Two qubits with ZZ coupling, and two modes with anisotropic coupling

With Pauli matrices X, Y, Z and untruncated oscillators a and b, in units of a's quantum,
H = 1.5(Z₁ + Z₂) + 0.25Z₁Z₂ + a†a + 2b†b + [(0.4(X₁ + X₂) − 0.2i(Y₁ + Y₂))a† + h.c.] + [(0.5X₁ + 0.25iY₁)b† + h.c.].
Bound the ground energy E from below, by sums of squares and by constraints on the ground state's moments.

Bounds are rounded outwards (lower ones down, upper ones up). Gaps and percentages come from the printed numbers, unless stated otherwise.

H is real and commutes with Z₁Z₂(−1)^(a†a + b†b). A Ritz state with up to 8 quanta gives E ≤ −2.90642063, which is S ≈ 0.156 below the uncoupled level at −2.750. Dropping the squares A†A with A = 0.4(X₁ + X₂) − 0.2i(Y₁ + Y₂) + a and 2A†A with A = 0.25X₁ + 0.125iY₁ + b leaves −0.55625 + 1.465Z₁ + 1.34Z₂ − 0.32X₁X₂ − 0.08Y₁Y₂ + 0.25Z₁Z₂, so E ≥ −3.1215, a gap of 1.4 S.

Any other squares A†A may be dropped too, if what remains acts on the qubits alone. Letting A combine a, a†, b, b† and qubit operators of the same symmetry gives −2.9124, closing 97% of that gap. Further terms in A, the best pair first, with the runners-up in brackets:
Z₁b and Z₁b†: −2.90710, 99.7% closed (in their place, the pair with Z₁Z₂b would reach about −2.90800 and that with Z₁a −2.91053).

Pruned and rounded, such a certificate is H = R + Σ Qᵢⱼvᵢ†vⱼ, with Q positive semidefinite and given by its lower triangle:
v = (X₁, iY₁, X₂, iY₂, a, a†, b, Z₁b, Z₁b†),
Q = [0.66; −0.625, 0.659; 0.004, 0.001, 0.652; 0.001, −0.004, −0.625, 0.604; 0.331, −0.26, 0.334, −0.268, 0.977; 0.069, −0.06, 0.066, −0.068, 0, 0.023; 0, 0, 0, 0, 0, 0, 0.001; 0.047, 0.302, −0.005, −0.004, 0.024, 0.063, 0, 1.934; −0.203, 0.198, 0.005, −0.004, −0.063, −0.024, 0, 0, 0.065].
Expanding reproduces H's terms with oscillators, for example:
X₁a: 0.331 + 0.069 = 0.4
iY₁a: 0.26 − 0.06 = 0.2
X₂a: 0.334 + 0.066 = 0.4
iY₂a: 0.268 − 0.068 = 0.2
X₁b: 0.302 + 0.198 = 0.5
iY₁b: −0.047 − 0.203 = −0.25
a†a: 0.977 + 0.023 = 1
b†b: 0.001 + 1.934 + 0.065 = 2
Z₁X₂b: −0.005 + 0.005 = 0
iZ₁Y₂b: 0.004 − 0.004 = 0
What remains is R = −2.663 + 0.25(Z₁ + Z₂) − 0.008(X₁X₂ − Y₁Y₂) + 0.25Z₁Z₂, whose lowest eigenvalue gives E ≥ −2.914. This short version closes 96% of the first gap.

Allowing every A that is linear in the oscillators is the same as minimizing ⟨H⟩ over moments of degree 2 with all ⟨A†A⟩ ≥ 0, and gives −2.906438. An eigenstate also has ⟨[H, O]⟩ = 0, which that optimum violates. Of the most violated cases, these four gain most, with shares from unrounded bounds:
[H, X₂b] = −0.5X₁X₂ − 0.25iY₁X₂ − 2X₂b + 3iY₂b + 0.5iZ₁Y₂b + 0.4(Z₂ab − Z₂a†b) has the mean −6.6e-4. Imposed alone, it closes under 1% of what is left.
[H, Z₁X₂b] = −0.25X₁X₂ − 0.5iY₁X₂ + 0.5iY₂b − 2Z₁X₂b + 3iZ₁Y₂b − 0.4(X₁X₂ab − X₁X₂a†b − Z₁Z₂ab + Z₁Z₂a†b) − 0.8i(Y₁X₂ab + Y₁X₂a†b) + 0.5(X₁X₂b² − X₁X₂b†b) − i(Y₁X₂b² + Y₁X₂b†b) has the mean −7.2e-4. Imposed alone, it closes under 1% of what is left.
[H, iZ₁Y₂b] = −0.25iX₁Y₂ + 0.5Y₁Y₂ + 0.5X₂b + 3Z₁X₂b − 2iZ₁Y₂b − 0.4i(X₁Y₂ab − X₁Y₂a†b) + 0.8(Y₁Y₂ab + Y₁Y₂a†b − Z₁Z₂ab − Z₁Z₂a†b) + 0.5i(X₁Y₂b² − X₁Y₂b†b) + Y₁Y₂b² + Y₁Y₂b†b has the mean 7.1e-4. Imposed alone, it closes under 1% of what is left.
[H, iY₂b] = −0.5iX₁Y₂ + 0.25Y₁Y₂ + 3X₂b − 2iY₂b + 0.5Z₁X₂b − 0.8(Z₂ab + Z₂a†b) has the mean 6.3e-4. Imposed alone, it closes under 1% of what is left.
A ground state has ⟨O†[H, O]⟩ ≥ 0 as well, since O cannot lower its energy. The cases that limit the fourth moments are
O = a²: ⟨0.8(X₁a†²a + X₂a†²a) − 0.4i(Y₁a†²a + Y₂a†²a) + 2a†²a²⟩ ≤ 0.
O = ab: ⟨0.5X₁a†b†a + 0.25iY₁a†b†a + 0.4(X₁a†b†b + X₂a†b†b) − 0.2i(Y₁a†b†b + Y₂a†b†b) + 3a†b†ab⟩ ≤ 0.
O = b²: ⟨X₁b†²b + 0.5iY₁b†²b + 4b†²b²⟩ ≤ 0.

In the table O runs over the products whose commutator fits the degree, and ⟨Oᵢ†[H, Oⱼ]⟩ is a positive matrix.
constraints | moments | lower bound | gap/S | time
degree 2: squares | 65 | −2.906438 | 1.1e-4 | 20 ms
and [H, O] | 65 | −2.9064305 | 6.3e-5 | 30 ms
and O†[H, O] | 65 | −2.9064305 | 6.3e-5 | 50 ms
degree 4: squares alone | 291 | −2.906438 | 1.1e-4 | 0.3 s
and O†[H, O] for O = a², ab, b² | 291 | −2.90642076 | 8.3e-7 | 0.3 s
and [H, O] | 291 | −2.90642069 | 3.8e-7 | 0.4 s
and O†[H, O] | 291 | −2.90642066* | 1.9e-7 | 0.7 s
*Proved, but the solver was too inaccurate to tell whether these constraints give more.
Squares of degree 4 alone gain nothing, as their quartic terms cannot cancel. The solver's residuals are bounded with the ground state's ‖aᵏψ‖ ≤ 1.2ᵏ and ‖bᵏψ‖ ≤ 0.375ᵏ, which follow from taking those powers for O. Maximizing ⟨H⟩ under the last row's constraints gives E ≤ −2.9064206 with no trial state.

With ⟨H⟩ held below the Ritz bound, the sixth row encloses these moments of the equal mixture of ground states:
moment | first row's optimum (uncertified) | proved
⟨Z₁⟩ | −0.934 | [−0.9338, −0.9337]
⟨Z₂⟩ | −0.988 | [−0.9882, −0.9881]
⟨Z₁Z₂⟩ | 0.923 | [0.9234, 0.9235]
⟨X₁a⟩ | −0.090 | [−0.0897, −0.0896]
⟨iY₁a⟩ | 0.060 | [0.0597, 0.0598]
⟨X₂a⟩ | −0.084 | [−0.0838, −0.0837]
⟨iY₂a⟩ | 0.067 | [0.0670, 0.0671]
⟨X₁b⟩ | −0.170 | [−0.1696, −0.1695]
⟨iY₁b⟩ | 0.156 | [0.1559, 0.1560]